Which excitation classes a density-matrix bound needs: the mercaptomethyl cation (H₂CSH⁺), (6e, 6o)

The model geometry is planar Cs, with these bond lengths in Å: C–S 1.62; C–H1 1.09; C–H2 1.09; S–H3 1.36. Angles: H1–C–S 117°, H2–C–S 124°, H3–S–C 99°. Dihedral: H1–C–S–H3 180°. H is the Coulomb Hamiltonian of 6 electrons in the 6 natural orbitals of a ¹A′ CASSCF/def2-SVP solution, with 9 inner orbitals (8 a′, 1 a″) kept full. This finite model is defined by its integrals in double precision, and its lower bounds say nothing about the continuum.

Orbitals (Cs labels; main atomic weights):
1 (a′): σ(C–H2); C 2p 42%, H2 1s 36%
2 (a′): σ(S–H3); S 3p 51%, H3 1s 38%
3 (a″): π(C–S); S 3p 66%, C 2p 33%
4 (a″): π*(C–S); C 2p 65%, S 3p 33%
5 (a′): σ*(S–H3); H3 1s 54%, S 3p 34%
6 (a′): σ*(C–H2); H2 1s 56%, C 2p 22%

The determinant Φ with occupations |222000⟩ lies at −436.6703 hartree. E is H's lowest singlet eigenvalue, in millihartree (mEh) from there, and −E will be called the correlation energy. If operators are sorted by whether each index is filled or empty in Φ, which classes tighten the lower bound?

Energy bounds are rounded outwards (lower ones down, upper ones up). The gaps and percentages that follow come from the printed numbers.

⟨H⟩ is linear in the one- and two-electron density matrices (the moments), so its minimum under conditions that every state obeys is a lower bound, here certified in interval arithmetic. The minimizing moments are called the optimum. With annihilators a, occupations n = a†a and their total N, ⟨B†B⟩ ≥ 0 for any linear combination B of monomials aa (D), a†a† (Q) or a†a (G). For aaa (T1) or a†aa (T2), the three-electron terms cancel in ⟨B†B + BB†⟩ ≥ 0. The moments are spin-invariant, and obey the sum rules ⟨X(N − 6)⟩ = ⟨XS_z⟩ = 0 for X = 1 or a†a.

Full CI (95 ¹A′ functions) gives a state Ψ with the leading weights |222000⟩ 0.938, |220200⟩ 0.039, |202020⟩ 0.0095, |022002⟩ 0.0060, |121101⟩ 0.0019, |211110⟩ 0.0011 and occupations 1.982, 1.976, 1.917, 0.084, 0.024, 0.018. Ψ proves E ≤ −60.8481 and is numerically exact, so a lower bound's gap to that is its own slack. DQG gives E ≥ −65.13 in 0.07 s, a gap of 4.2819 mEh, or 7.0% of the correlation energy.

Write o for an annihilator on the filled orbitals 1, 2 and 3, and v for one on the empty 4, 5 and 6. The column Φ has ⟨B†B⟩, or ⟨B†B + BB†⟩, in Φ for a monomial B on distinct spin orbitals. Moments are uncertified. Barring one class of monomials from the B of DQG gives:
class | monomials | Φ | E ≥ without it | factor on the gap
oo (D) | C(6,2) = 15 | 1 | −66.73 | ×1.37
ov (D) | 6×6 = 36 | 0 | −65.83 | ×1.16
vv (D) | C(6,2) = 15 | 0 | −66.73 | ×1.37
o†o† (Q) | C(6,2) = 15 | 0 | −67.10 | ×1.46
o†v† (Q) | 6×6 = 36 | 0 | −65.67 | ×1.13
v†v† (Q) | C(6,2) = 15 | 1 | −67.08 | ×1.46
o†o (G) | 6×6 = 36 | 0 | −85.6 | ×5.78
o†v (G) | 6×6 = 36 | 0 | −126.6 | ×15.4
v†o (G) | 6×6 = 36 | 1 | −124.6 | ×14.9
v†v (G) | 6×6 = 36 | 0 | −87.2 | ×6.15

Without oo, the optimum violates D, for example on orbitals 3 [π(C–S)], 4 [π*(C–S)] and 5 [σ*(S–H3)]. Take B₁ = a₃↓a₃↑, B₂ = a₄↓a₄↑ and B₃ = a₅↓a₅↑.
rounded mean of | Ψ | optimum
B₁†B₁ = n₃↑n₃↓ | 0.957 | 0.954
B₂†B₂ = n₄↑n₄↓ | 0.040 | 0.042
B₃†B₃ = n₅↑n₅↓ | 0.011 | 0.012
B₁†B₂ = a†₃↑a†₃↓a₄↓a₄↑ | −0.195 | −0.202
B₁†B₃ = a†₃↑a†₃↓a₅↓a₅↑ | −0.006 | −0.039
B₂†B₃ = a†₄↑a†₄↓a₅↓a₅↑ | 0.002 | −0.008
For B = B₁ + 4B₂ + 3B₃, the last column gives ⟨B†B⟩ = 0.954 + 16×0.042 + 9×0.012 − 8×0.202 − 6×0.039 − 24×0.008 = −0.308, against 0.148 in Ψ.

Without o†o†, the optimum violates Q, for example on orbitals 1 [σ(C–H2)], 3 [π(C–S)] and 4 [π*(C–S)]. Take B₁ = a†₄↑a†₄↓, B₂ = a†₃↑a†₃↓ and B₃ = a†₁↑a†₁↓.
rounded mean of | Ψ | optimum
B₁†B₁ = (1−n₄↑)(1−n₄↓) = 1 − n₄↑ − n₄↓ + n₄↑n₄↓ | 0.956 | 0.951
B₂†B₂ = (1−n₃↑)(1−n₃↓) = 1 − n₃↑ − n₃↓ + n₃↑n₃↓ | 0.040 | 0.042
B₃†B₃ = (1−n₁↑)(1−n₁↓) = 1 − n₁↑ − n₁↓ + n₁↑n₁↓ | 0.007 | 0.008
B₁†B₂ = a₄↓a₄↑a†₃↑a†₃↓ = a†₃↑a†₃↓a₄↓a₄↑ | −0.195 | −0.203
B₁†B₃ = a₄↓a₄↑a†₁↑a†₁↓ = a†₁↑a†₁↓a₄↓a₄↑ | −0.017 | −0.063
B₂†B₃ = a₃↓a₃↑a†₁↑a†₁↓ = a†₁↑a†₁↓a₃↓a₃↑ | 0.004 | −0.002
For B = B₁ + 3B₂ + 3B₃, the last column gives ⟨B†B⟩ = 0.951 + 9×0.042 + 9×0.008 − 6×0.203 − 6×0.063 − 18×0.002 = −0.231, against 0.179 in Ψ.

Without o†v, the optimum violates G, for example on orbitals 1 [σ(C–H2)], 2 [σ(S–H3)], 5 [σ*(S–H3)] and 6 [σ*(C–H2)]. Take B₁ = a†₅↓a₂↓, B₂ = a†₆↑a₁↑ and B₃ = a†₂↑a₅↑.
rounded mean of | Ψ | optimum
B₁†B₁ = n₂↓(1−n₅↓) = n₂↓ − n₂↓n₅↓ | 0.987 | 0.966
B₂†B₂ = n₁↑(1−n₆↑) = n₁↑ − n₁↑n₆↑ | 0.990 | 0.966
B₃†B₃ = (1−n₂↑)n₅↑ = n₅↑ − n₂↑n₅↑ | 0.011 | 0.033
B₁†B₂ = a†₂↓a₅↓a†₆↑a₁↑ = −a†₂↓a†₆↑a₅↓a₁↑ | −0.001 | 0.000
B₁†B₃ = a†₂↓a₅↓a†₂↑a₅↑ = a†₂↑a†₂↓a₅↓a₅↑ | −0.099 | −0.161
B₂†B₃ = a†₁↑a₆↑a†₂↑a₅↑ = −a†₁↑a†₂↑a₆↑a₅↑ | 0.006 | 0.179
For B = B₁ − B₂ + 5B₃, the last column gives ⟨B†B⟩ = 0.966 + 0.966 + 25×0.033 − 2×0.000 − 10×0.161 − 10×0.179 = −0.643, against 1.204 in Ψ.

Now add one three-index class to DQG. An eigenvalue is the least value of a condition's mean square over B with coefficients of norm 1, here at the DQG optimum (– if above −10⁻⁵).
class | monomials | Φ | eigenvalue | E ≥ | gap closed
ooo (T1) | C(6,3) = 20 | 1 | – | −65.13 | 0%
oov (T1) | C(6,2)×6 = 90 | 0 | −0.0052 | −62.227 | 68%
ovv (T1) | 6×C(6,2) = 90 | 0 | −0.0049 | −62.818 | 54%
vvv (T1) | C(6,3) = 20 | 1 | – | −65.13 | 0%
o†oo (T2) | 6×C(6,2) = 90 | 0 | −0.00045 | −65.09 | 0.9%
o†ov (T2) | 6×6×6 = 216 | 0 | −0.0041 | −62.469 | 62%
o†vv (T2) | 6×C(6,2) = 90 | 1 | – | −65.13 | 0%
v†oo (T2) | 6×C(6,2) = 90 | 1 | – | −65.13 | 0%
v†ov (T2) | 6×6×6 = 216 | 0 | −0.0044 | −62.726 | 56%
v†vv (T2) | 6×C(6,2) = 90 | 0 | −0.00077 | −65.08 | 1.2%

Within oov, the DQG optimum violates T1, for example on orbitals 2 [σ(S–H3)], 3 [π(C–S)] and 5 [σ*(S–H3)]. For B = a₅↓a₃↑a₂↑ (braces are anticommutators), {B†, B} = n₂↑n₃↑n₅↓ + (1−n₂↑)(1−n₃↑)(1−n₅↓) = 1 − n₂↑ − n₃↑ − n₅↓ + n₂↑n₃↑ + n₂↑n₅↓ + n₃↑n₅↓ has the mean 0.001 in Ψ, but −0.002 in that optimum. Alone, this inequality gives E ≥ −64.94, closing 4.4% of the gap.

Two classes in the same B also bring their cross terms. The best six of the 21 pairs within T1 or T2:
pair | their separate shares | E ≥ | gap closed
oov with ovv | 68% and 54% | −61.566 | 83%
o†ov with v†ov | 62% and 56% | −61.746 | 79%
o†ov with v†vv | 62% and 1.2% | −61.836 | 77%
o†oo with v†ov | 0.9% and 56% | −61.856 | 76%
oov with vvv | 68% and 0% | −61.857 | 76%
ovv with ooo | 54% and 0% | −61.969 | 74%

Across oov and ovv, the DQG optimum violates T1, for example on orbitals 1 [σ(C–H2)], 3 [π(C–S)], 4 [π*(C–S)] and 6 [σ*(C–H2)]. Take B₁ = a₆↓a₄↑a₁↑ and B₂ = a₄↑a₃↓a₃↑.
rounded mean of | Ψ | DQG
{B₁†, B₁} = n₁↑n₄↑n₆↓ + (1−n₁↑)(1−n₄↑)(1−n₆↓) = 1 − n₁↑ − n₄↑ − n₆↓ + n₁↑n₄↑ + n₁↑n₆↓ + n₄↑n₆↓ | 0.00196 | 0.00028
{B₂†, B₂} = n₃↑n₃↓n₄↑ + (1−n₃↑)(1−n₃↓)(1−n₄↑) | 0.00045 | 0.00006
{B₁†, B₂} = −[n₄↑ + (1−n₄↑)]a†₁↑a†₆↓a₃↓a₃↑ = −a†₁↑a†₆↓a₃↓a₃↑ | 0.00012 | 0.00033
In the last column the cross term's size exceeds the Cauchy–Schwarz limit √(0.00028×0.00006) = 0.00013. For B = B₁ − B₂, ⟨B†B + BB†⟩ = 0.00028 + 0.00006 − 2×0.00033 = −0.00032, against 0.00217 in Ψ. Alone, this 2×2 block gains next to nothing.

Across o†ov and v†ov, the DQG optimum violates T2, for example on orbitals 1 [σ(C–H2)], 3 [π(C–S)], 4 [π*(C–S)] and 6 [σ*(C–H2)]. Take B₁ = a†₃↓a₄↑a₁↑, B₂ = a†₃↓a₆↑a₃↑ and B₃ = a†₆↓a₄↑a₃↑.
rounded mean of | Ψ | DQG
{B₁†, B₁} = n₁↑(1−n₃↓)n₄↑ + (1−n₁↑)n₃↓(1−n₄↑) = n₃↓ − n₁↑n₃↓ + n₁↑n₄↑ − n₃↓n₄↑ | 0.04723 | 0.04498
{B₂†, B₂} = n₃↑(1−n₃↓)n₆↑ + (1−n₃↑)n₃↓(1−n₆↑) | 0.00185 | 0.00201
{B₃†, B₃} = n₃↑n₄↑(1−n₆↓) + (1−n₃↑)(1−n₄↑)n₆↓ | 0.00066 | −0.00003
{B₁†, B₂} = [(1−n₃↓) + n₃↓]a†₁↑a†₄↑a₆↑a₃↑ = a†₁↑a†₄↑a₆↑a₃↑ | 0.00688 | 0.00935
{B₁†, B₃} = −[n₄↑ + (1−n₄↑)]a†₁↑a†₆↓a₃↓a₃↑ = −a†₁↑a†₆↓a₃↓a₃↑ | 0.00012 | 0.00033
{B₂†, B₃} = [n₃↑ + (1−n₃↑)]a†₆↑a†₆↓a₄↑a₃↓ = a†₆↑a†₆↓a₄↑a₃↓ | 0.00000 | −0.00029
The last column's −0.00003 for B₃ is already impossible, and the cross terms make it worse. For B = B₁ − 4B₂ − 5B₃, ⟨B†B + BB†⟩ = 0.04498 + 16×0.00201 − 25×0.00003 − 8×0.00935 − 10×0.00033 − 40×0.00029 = −0.01331, against 0.03709 in Ψ. Alone, this 3×3 block gains next to nothing.

From the best pair, classes are added according to the eigenvalue that they expose at the last optimum.
added | eigenvalue | spin-adapted operators | E ≥ | gap over −E | DQG gap closed | seconds
oov, ovv | −0.0053 | 72 | −61.566 | 1.2% | 83% | 0.07
o†vv, v†ov | −0.0030 | 189 | −61.298 | 0.74% | 89% | 0.1
o†oo | −0.00035 | 225 | −61.176 | 0.54% | 92% | 0.1
o†ov | −0.00035 | 306 | −61.055 | 0.34% | 95% | 0.3
v†oo | −0.00018 | 342 | −60.9777 | 0.21% | 97% | 0.3
v†vv | −0.00007 | 378 | −60.8921 | 0.072% | 99% | 0.4
ooo, vvv | not calculated | 396 | −60.8918 | 0.072% | 99% | 0.4

With 18% of the operators, oov and ovv bring 84% of what all of T1 and T2 bring.